4 fermions (3 up, 1 down) with Coulomb and harmonic forces in 3D

In the 3D continuum (ħ = 1), 4 fermions (3 up, 1 down) have H = Σ pᵢ²/2 + Σ (−1/rᵢⱼ + rᵢⱼ²/10), with 6 pairs. Bound the lowest energy E at zero total momentum.

Final and intermediate bounds are rounded outwards (lower ones down, upper ones up), with their coefficients rounded in the safe direction. Gaps come from the printed numbers.

1. Hall and Post's identity. At zero total momentum Σ pᵢ² = Σ (pᵢ − pⱼ)²/4, so H is 1/2 of a sum over pairs of h = −∇² − 2/r + r²/5. Total spin at least 1 makes at least 3·4·2/8 + 1 = 4 of the 6 pairs triplets on average, and those are odd in r. Odd levels lie higher, so that least number is the worst case.

2. A Coulomb envelope. Positive powers of r are convex in 1/r, so they lie above their tangents, and −∇² − g/r ≥ −g²/(2ℓ + 2)² at angular momentum ℓ.
Touching at r = 0.9, h ≥ −∇² + 0.486 − 2.2916/r ≥ 0.486 − 2.2916²/4 ≥ −0.8269 for even pairs.
Touching at r = 1.8, h ≥ −∇² + 1.944 − 4.3328/r ≥ 1.944 − 4.3328²/16 ≥ 0.7706 for odd pairs.
So E ≥ (−0.8269) + 2·0.7706 ≥ 0.714.

3. Local energies. If φu > 0 and Q = r(h − ε)(φu)/φ ≥ 0, then h ≥ ε at that angular momentum, by Barta's inequality. The polynomial u is the series solution of Q = 0, cut off and rounded down.
Even pairs are lowest at ℓ = 0.
ε = −0.68, φ = exp(−1.1r − 0.11r²): Q = −ru″ − (2 − 2.2r − 0.44r²)u′ + (0.2 + 0.13r − 0.484r² + 0.1516r³)u.
Then u = 1 + 0.1r gives Q ≥ 0.37r − 0.427r² + 0.103r³ + 0.0151r⁴ ≥ r(r − 1.55)²(0.1498 + 0.0151r), term by term.
ε = −0.612, φ = exp(−1.4r − 0.11r²): Q = −ru″ − (2 − 2.8r − 0.44r²)u′ + (0.8 − 0.688r − 0.616r² + 0.1516r³)u.
Then u = 1 + 0.4r + 0.125r² gives Q ≥ 0.002r + 0.0848r² − 0.0708r³ − 0.01636r⁴ + 0.01895r⁵ ≥ r²(r − 1.45)²(0.03859 + 0.01895r), term by term.
ε = −0.601, φ = exp(−1.6r − 0.11r²): Q = −ru″ − (2 − 3.2r − 0.44r²)u′ + (1.2 − 1.299r − 0.704r² + 0.1516r³)u.
Then u = 1 + 0.6r + 0.2235r² + 0.03993r³ gives Q ≥ 0.00004r² + 0.066797r³ − 0.065546r⁴ + 0.0057718r⁵ + 0.0060533r⁶ ≥ r³(r − 1.61)²(0.02526 + 0.0060533r), term by term.
Odd pairs are lowest at ℓ = 1.
ε = 1.10, φ = r·exp(−0.52r − 0.17r²): Q = −ru″ − (4 − 1.04r − 0.68r²)u′ + (0.08 + 0.3296r − 0.3536r² + 0.0844r³)u.
Then u = 1 + 0.02r gives Q ≥ 0.352r − 0.334r² + 0.0773r³ + 0.00168r⁴ ≥ r(r − 2.03)²(0.08412 + 0.00168r), term by term.
ε = 1.134, φ = r·exp(−0.83r − 0.17r²): Q = −ru″ − (4 − 1.66r − 0.68r²)u′ + (1.32 − 0.1229r − 0.5644r² + 0.0844r³)u.
Then u = 1 + 0.33r + 0.086r² gives Q ≥ 0.0005r + 0.0184r² + 0.00453r³ − 0.0207r⁴ + 0.00725r⁵ ≥ r²(r − 1.8)²(0.0054 + 0.00725r), term by term.
ε = 1.140, φ = r·exp(−0.99r − 0.17r²): Q = −ru″ − (4 − 1.98r − 0.68r²)u′ + (1.96 − 0.4201r − 0.6732r² + 0.0844r³)u.
Then u = 1 + 0.49r + 0.151r² + 0.0193r³ gives Q ≥ 0.0005r + 0.000671r² + 0.04892r³ − 0.02904r⁴ − 0.0002484r⁵ + 0.001628r⁶ ≥ r³(r − 2.49)²(0.007859 + 0.001628r), term by term.
The first polynomials give E ≥ (−0.68) + 2·1.10 = 1.52, and the last E ≥ (−0.601) + 2·1.140 = 1.679.

4. A trial state. Fill the unit oscillator's orbitals, labelled by Cartesian quanta: (0,0,0) (1,0,0) (0,1,0) for spin up; (0,0,0) for spin down. The pair distribution follows from the form factors ⟨a|e^(ik·r)|b⟩, quoted without e^(−x/2), where x = k²/2. Each mode contributes the Laguerre polynomial Lₙ(y) on the diagonal, and the squared modulus (m!/n!)y^(n−m)[Lₘ^(n−m)(y)]² between m < n quanta, with y half the square of that component of k. The squared form factors between different orbitals average to x/3 for (0,0,0)(1,0,0), (0,0,0)(0,1,0); x²/15 for (1,0,0)(0,1,0).
Averaged over directions, the square of the diagonal form factors' sum is 16 − 16x/3 + 8x²/15.
Exchange removes the sum of all squared moduli, 3 + 8x²/15 (spin up) and 1 (spin down).
Halving the rest, Σ⟨e^(ik·rᵢⱼ)⟩ = (6 − 8x/3)e^(−x). By Fourier transformation, xʲe^(−x) adds to ⟨rˢ⟩ the Gaussian's value times (−s/2)(1 − s/2)…(j − 1 − s/2).
In Σ⟨1/rᵢⱼ⟩ the powers of x count as 1, 1/2 times √(2/π), which gives (6 − 4/3)·√(2/π) ≥ 3.7234.
In Σ⟨rᵢⱼ²⟩ the powers of x count as 1, −1 times 3, which gives (6 + 8/3)·3 = 26.
No particle can lose a quantum, so the centre of mass is in its ground state, and the relative motion has the oscillator energy 2 + 9/2 = 13/2, half of it kinetic.

5. The upper bound. Stretching that state by t gives ⟨H⟩ ≤ 13/(4t²) − 3.7234/t + 2.6t². At t = 0.89, E ≤ 1.979.

Result: 1.679 ≤ E ≤ 1.979. Relative to the trial state's kinetic energy, (13/4)/0.89² ≈ 4.10, the gaps are 30.9% (Coulomb envelope), 11.2% (first polynomial) and 7.3% (last polynomial). The pair's numerical solution, which guided each ε, would give 1.706 (uncertified).

Second case. 4 fermions (3 up, 1 down) have H = Σ pᵢ²/2 + Σ (−1/rᵢⱼ + rᵢⱼ²/2), with 6 pairs.

1. Hall and Post's identity. At zero total momentum Σ pᵢ² = Σ (pᵢ − pⱼ)²/4, so H is 1/2 of a sum over pairs of h = −∇² − 2/r + r². Total spin at least 1 makes at least 3·4·2/8 + 1 = 4 of the 6 pairs triplets on average, and those are odd in r.

2. A Coulomb envelope.
Touching at r = 0.7, h ≥ −∇² + 1.47 − 2.686/r ≥ 1.47 − 2.686²/4 ≥ −0.3337 for even pairs.
Touching at r = 1.3, h ≥ −∇² + 5.07 − 6.394/r ≥ 5.07 − 6.394²/16 ≥ 2.5147 for odd pairs.
So E ≥ (−0.3337) + 2·2.5147 ≥ 4.695.

3. Local energies.
Even pairs are lowest at ℓ = 0.
ε = 0.21, φ = exp(−1.3r − 0.25r²): Q = −ru″ − (2 − 2.6r − r²)u′ + (0.6 − 0.4r − 1.3r² + 0.75r³)u.
Then u = 1 + 0.3r gives Q ≥ 0.56r − 1.12r² + 0.36r³ + 0.225r⁴ ≥ r(r − 0.861)²(0.7474 + 0.225r), term by term.
ε = 0.29, φ = exp(−1.8r − 0.25r²): Q = −ru″ − (2 − 3.6r − r²)u′ + (1.6 − 2.03r − 1.8r² + 0.75r³)u.
Then u = 1 + 0.8r + 0.355r² gives Q ≥ 0.5r² − 0.7007r³ − 0.039r⁴ + 0.2662r⁵ ≥ r²(r − 0.99)²(0.488 + 0.2662r), term by term.
ε = 0.32, φ = exp(−2.1r − 0.25r²): Q = −ru″ − (2 − 4.2r − r²)u′ + (2.2 − 3.23r − 2.1r² + 0.75r³)u.
Then u = 1 + 1.1r + 0.635r² + 0.181r³ gives Q ≥ 0.006r² + 0.3377r³ − 0.5502r⁴ + 0.09615r⁵ + 0.1357r⁶ ≥ r³(r − 0.96)²(0.356 + 0.1357r), term by term.
Odd pairs are lowest at ℓ = 1.
ε = 3.33, φ = r·exp(−0.7r − 0.4r²): Q = −ru″ − (4 − 1.4r − 1.6r²)u′ + (0.8 + 0.18r − 1.12r² + 0.36r³)u.
Then u = 1 + 0.2r gives Q ≥ 0.62r − 0.764r² + 0.136r³ + 0.072r⁴ ≥ r(r − 1.36)²(0.3318 + 0.072r), term by term.
ε = 3.38, φ = r·exp(−1.1r − 0.4r²): Q = −ru″ − (4 − 2.2r − 1.6r²)u′ + (2.4 − 0.59r − 1.76r² + 0.36r³)u.
Then u = 1 + 0.6r + 0.217r² gives Q ≥ 0.3216r² − 0.1297r³ − 0.1660r⁴ + 0.07812r⁵ ≥ r²(r − 1.74)²(0.1058 + 0.07812r), term by term.
ε = 3.398, φ = r·exp(−1.2r − 0.4r²): Q = −ru″ − (4 − 2.4r − 1.6r²)u′ + (2.8 − 0.838r − 1.92r² + 0.36r³)u.
Then u = 1 + 0.7r + 0.2802r² + 0.04127r³ gives Q ≥ 0.00006r² + 0.090532r³ − 0.12248r⁴ + 0.021633r⁵ + 0.014857r⁶ ≥ r³(r − 1.242)²(0.058537 + 0.014857r), term by term.
The first polynomials give E ≥ 0.21 + 2·3.33 = 6.87, and the last E ≥ 0.32 + 2·3.398 = 7.116.

4. A trial state. As in the last case.

5. The upper bound. Stretching that state by t gives ⟨H⟩ ≤ 13/(4t²) − 3.7234/t + 13t². At t = 0.63, E ≤ 7.439.

Result: 7.116 ≤ E ≤ 7.439. Relative to the trial state's kinetic energy, (13/4)/0.63² ≈ 8.19, the gaps are 33.5% (Coulomb envelope), 6.9% (first polynomial) and 3.9% (last polynomial). The pair's numerical solution would give 7.195 (uncertified).